A moment bootstrap for the Hubbard model on the honeycomb lattice at n = 1

Spin-½ electrons move on an infinite two-dimensional lattice with sites A and B in each cell. Each cell's bonds, with the far end's cell offset in brackets, are A–B, B–A(1,0), B–A(0,1). Each site has three bonds.

  H = −Σ_bonds t T_ij + Σ_sites (U/2) q_i²,

with T_ij = Σ_σ (c†_iσ c_jσ + h.c.) and q_i = n_i − 1. Here t = 1 and U = 5. There is n = 1 electron per site, and e is the ground-state energy per site. Which families of operators raise the lower bound on e most?

Bounds on e are rounded outwards (lower ones down, upper ones up), and a tiny safety margin can shift even round values. Gaps and percentages come from the rounded bounds.

For any operators O_a, the matrix ⟨O_a† O_b⟩ is positive semidefinite. The expectation values (moments) of a ground state averaged over the symmetries of H, particle–hole included, obey this. So the least energy of all symmetric moments that do, and that have the given density, is a lower bound, which a sum of squares certifies. Sites are named by position, so B10 is site B of cell (1,0). The equation of motion
  [c↑(A11), H] = −[c↑(B01) + c↑(B10) + c↑(B11)] + 5(n↓(A11) − ½) c↑(A11)
suggests which O to try.

Positive density matrices on single bonds, kept throughout, give e ≥ −2.0001. At that optimum the amplitudes g = ⟨c†_i↑ c_j↑⟩ around a site have Σg² = 3 × 0.4615² ≈ 0.639, above Pauli's limit ⟨n↑⟩(1 − ⟨n↑⟩) = 0.500 × 0.500 ≈ 0.250. Operators are taken from windows: those of radius 0 to 3, counted in bonds, around the sites A00 B00 A01 hold 3, 8, 17 and 28 sites. Taking as O every c_i and c†_i in the largest window gives −1.3987. That optimum has Σg² = 3 × 0.2647² ≈ 0.210. The site is empty, spin up, spin down or doubly occupied with probabilities 0.038, 0.462, 0.462 and 0.038, for which Cauchy–Schwarz allows 0.462(√0.038 + √0.038)² ≈ 0.070, so no state has these moments. Adding b_iσ = (2n_i,−σ − 1)c_iσ gives −0.8146. With windows of radius 0, 1, 2 and 3 this bound is −1.2123, −0.8322, −0.8177 and −0.8146.

Upper bounds come from trial states. Uncorrelated sites, filled at random so as to minimize just the on-site terms, have energy 0. A Hartree–Fock state (local spins up to 0.39, hardly any net spin) gives e ≤ −0.5582. Separate strips holding 11/12 of the bonds, in matrix-product states of bond dimension 120, give e ≤ −0.5826. A gap is the distance from a lower bound to −0.5826, relative to the energy 0.5826 gained over the uncorrelated sites.

Each round now tries every remaining family and keeps the best. One-site operators fill the window of radius 3, and the others that of radius 2, which has 19 bonds. Here a pair i, j is a bond; a triple i, j, k is any three connected sites; l is two bonds from i; S is the spin. Adjoints and all spin components are included. The 4-site ρ is the density matrix of the sites A00 B00 A01 A10. A ground state also has ⟨[H, O]⟩ = 0, which is tried for number-conserving O of low degree whose equation needs no new moments. Trials above a size limit were skipped. Each entry is the rise of the rounded lower bound, in percent of the distance 0.2320 from −0.8146 to the upper bound, and 0 stands for anything under 0.05.
family | new moments at first | round 1 | round 2 | round 3 | round 4 | round 5
{n_i, n_i², S_i, c†_i c_j} | 125 | 0 | 0 | 0 | 0 | 0.1
{c_i c_i, c_i c_j} | 45 | 0 | 0 | 0 | 0 | 0
q_i c_j | 62 | 11.5 | 0.5 | 0.3 | 0.4 | 0.6
S_i c_j | 84 | 33.2 | kept | kept | kept | kept
c†_i c_j c_j | 62 | 2.4 | 0.1 | 0.2 | 0.2 | 0.8
S_i S_j | 41 | 0 | 0 | 0 | 0 | 0
q_i q_j | 15 | 0 | 0 | 0 | 0 | 0
S_i b_j | 84 | 17.5 | 6.6 | kept | kept | kept
q_i b_j | 62 | 7.2 | 0.3 | 0 | 0 | 0.1
c†_i c_j c_k | 716 | 5.5 | not tried | not tried | not tried | not tried
q_i q_j c_k | 267 | 0 | 0 | 0 | not tried | not tried
S_i c_l | 186 | 9.4 | 5.0 | 6.4 | kept | kept
4-site ρ | 105 | 9.5 | 0.9 | 1.9 | 0.6 | kept
⟨[H, O]⟩ = 0 | 0 | 0 | 0 | 0 | 0 | 0
Once S_i b_j is in, the gain from 4-site ρ grows from 0.9% to 1.9%. Most of what q_i c_j offered in round 1 is also supplied by S_i c_j.

In the ladder each row adds to those above it. The last columns are some uncertified means at one optimum. Sums and limits use their unrounded values.
added | moments | largest matrix | seconds for this solve alone | lower bound | gap | q_i² | T_ij | S_i·S_j | Σg² | its Cauchy–Schwarz limit
bonds only | 7 | 4 | <0.1 | −2.0001 | 243% | 0.308 | 1.846 | −0.519 | 0.639 | 0.213
c_i | 16 | 28 | <0.1 | −1.3987 | 140% | 0.076 | 1.059 | −0.693 | 0.210 | 0.070
b_i | 37 | 56 | <0.1 | −0.8146 | 40% | 0.177 | 0.838 | −0.436 | 0.132 | 0.146
S_i c_j | 121 | 94 | 0.2 | −0.7376 | 27% | 0.204 | 0.832 | −0.261 | 0.130 | 0.163
S_i b_j | 268 | 132 | 0.7 | −0.7224 | 24% | 0.212 | 0.835 | −0.264 | 0.131 | 0.167
S_i c_l | 676 | 194 | 3 | −0.7076 | 21% | 0.213 | 0.826 | −0.260 | 0.128 | 0.168
4-site ρ | 768 | 194 | 4 | −0.7063 | 21% | 0.213 | 0.826 | −0.257 | 0.128 | 0.168
c†_i c_j c_j | 946 | 232 | 7 | −0.7044 | 21% | 0.214 | 0.826 | −0.255 | 0.128 | 0.168
A spin with three neighbours has Σ_j S_i·S_j ≥ −1.25. In the row 'b_i', a site holds a spin with probability 0.822, which allows −1.028, yet the sum is −1.308. The later rows respect this to 0.01.

From the bound −0.7044 after round 5, leaving out c_i costs 0.0577; b_i costs 0.0227; S_i b_j costs 0.0150; S_i c_j costs 0.0139; S_i c_l costs 0.0119; 4-site ρ costs 0.0027; c†_i c_j c_j costs 0.0019.

The gap 0.1218 of the best bound splits among the terms of H by the difference of their uncertified means:
term | coefficient per site | mean in the bound | in the best trial state | part of the gap
q_i² | 2.5 | 0.21376 | 0.17841 | −0.088
T_ij | −1.5 | 0.82584 | 0.68576 | 0.210

Result: −0.7044 ≤ e ≤ −0.5826, a gap of 21%. The best mean-field energy found, −0.5582, is too high by 0.0244 to 0.1462.